Smearing bounds for a quantum plasma of two species

Point charges Z fill space on a rigid background of charge density −3/(4πr_s³), with Coulomb forces, in Hartree units. We bound the ground-state energy per particle, ε, at r_s = 0.03, 0.2, 1.5 and 15.

Species | Fixed share | Z | Mass | Statistics
A | 0.8 | 3 | 1 | Bose
B | 0.2 | 4 | 4 | Bose

Bounds are rounded outwards (lower ones down, upper ones up), and each species' trial energy is rounded up. Gaps come from the printed numbers.

Following Lieb and Narnhofer, smear each charge over a radius R, with a share Q(y) of it within yR. By Newton's theorem that lowers the repulsion, and with the self-energies Z²α/R added the electrostatic energy is positive. Here α = (1 + ∫₀¹Q²/y² dy)/2. The background costs ZβR²/(2r_s³) more, with β = ∫₀¹y² dQ. The best R = r_s∛(Zα/β) bounds the potential energy by −cZ^(5/3)/r_s, where c = (3/2)∛(α²β).

(a) The density ∝ (1 + 2y)(1 − y³) has Q = (7/8)y³ + (21/16)y⁴ − (7/16)y⁶ − (3/4)y⁷, so Q²/y² = (49/64)y⁴ + (147/64)y⁵ + (441/256)y⁶ − (49/64)y⁷ − (315/128)y⁸ − (63/32)y⁹ + (49/256)y¹⁰ + (21/32)y¹¹ + (9/16)y¹². Then 2α = 1 + 49/320 + 49/128 + 63/256 − 49/512 − 35/128 − 63/320 + 49/2816 + 7/128 + 9/208 = 487389/366080, and β = 21/40 + 7/8 − 21/64 − 7/12 = 469/960. So ∛(α/β) = 1.109 and c ≤ 0.9007.

(b) The density ∝ y²(1 + 5y³)(1 − y) has Q = (72/37)y⁵ − (60/37)y⁶ + (225/37)y⁸ − (200/37)y⁹, so Q²/y² = (5184/1369)y⁸ − (8640/1369)y⁹ + (3600/1369)y¹⁰ + (32400/1369)y¹¹ − (55800/1369)y¹² + (24000/1369)y¹³ + (50625/1369)y¹⁴ − (90000/1369)y¹⁵ + (40000/1369)y¹⁶. Then 2α = 1 + 576/1369 − 864/1369 + 3600/15059 + 2700/1369 − 55800/17797 + 12000/9583 + 3375/1369 − 5625/1369 + 40000/23273 = 27792027/23296273, and β = 360/259 − 45/37 + 180/37 − 1800/407 = 1755/2849. So ∛(α/β) = 0.9893 and c ≤ 0.9044.

(c) The density ∝ y(1 + 3y)(1 − y⁴) has Q = (30/47)y⁴ + (72/47)y⁵ − (15/47)y⁸ − (40/47)y⁹, so Q²/y² = (900/2209)y⁶ + (4320/2209)y⁷ + (5184/2209)y⁸ − (900/2209)y¹⁰ − (4560/2209)y¹¹ − (5760/2209)y¹² + (225/2209)y¹⁴ + (1200/2209)y¹⁵ + (1600/2209)y¹⁶. Then 2α = 1 + 900/15463 + 540/2209 + 576/2209 − 900/24299 − 380/2209 − 5760/28717 + 15/2209 + 75/2209 + 1600/37553 = 46503955/37590553, and β = 20/47 + 360/329 − 12/47 − 360/517 = 2056/3619. So ∛(α/β) = 1.029 and c ≤ 0.9019.

The uniform ball has α = β = 3/5 and c = 9/10, the best of these. Here ⟨Z^(5/3)⟩ = 0.8 × 6.2403 + 0.2 × 10.079 = 7.0080, which one radius for all would raise to ∛(⟨Z²⟩²⟨Z⟩) = ∛(10.4² × 3.2) = 7.0211. The kinetic energy is dropped. From above, bosons take a Bogoliubov state or a bcc crystal of Gaussians. The species are either mixed but independent, or apart in neutral domains, and the table has each one's energy per particle.

r_s | 0.03 | 0.2 | 1.5 | 15
ε ≥, uniform balls of one radius | −210.7 | −31.60 | −4.213 | −0.4213
ε ≥, (a) | −210.5 | −31.57 | −4.209 | −0.4209
ε ≥, (b) | −211.3 | −31.70 | −4.226 | −0.4226
ε ≥, (c) | −210.7 | −31.61 | −4.214 | −0.4214
ε ≥, uniform balls with R ∝ ∛Z | −210.3 | −31.54 | −4.205 | −0.4205
A mixed | −49.6 (Bogoliubov) | −9.16 (Bogoliubov) | −2.162 (crystal) | −0.2998 (crystal)
B mixed | −70.6 (Bogoliubov) | −20.06 (crystal) | −3.384 (crystal) | −0.3662 (crystal)
ε ≤, mixed | −53.8 | −11.34 | −2.406 | −0.3130
A apart | −53.9 (Bogoliubov) | −10.02 (Bogoliubov) | −2.311 (crystal) | −0.3279 (crystal)
B apart | −109.1 (Bogoliubov) | −28.38 (crystal) | −5.201 (crystal) | −0.5762 (crystal)
ε ≤, apart | −64.9 | −13.69 | −2.889 | −0.3775
best gap/(0.9⟨Z^(5/3)⟩/r_s) | 69% | 57% | 31% | 10%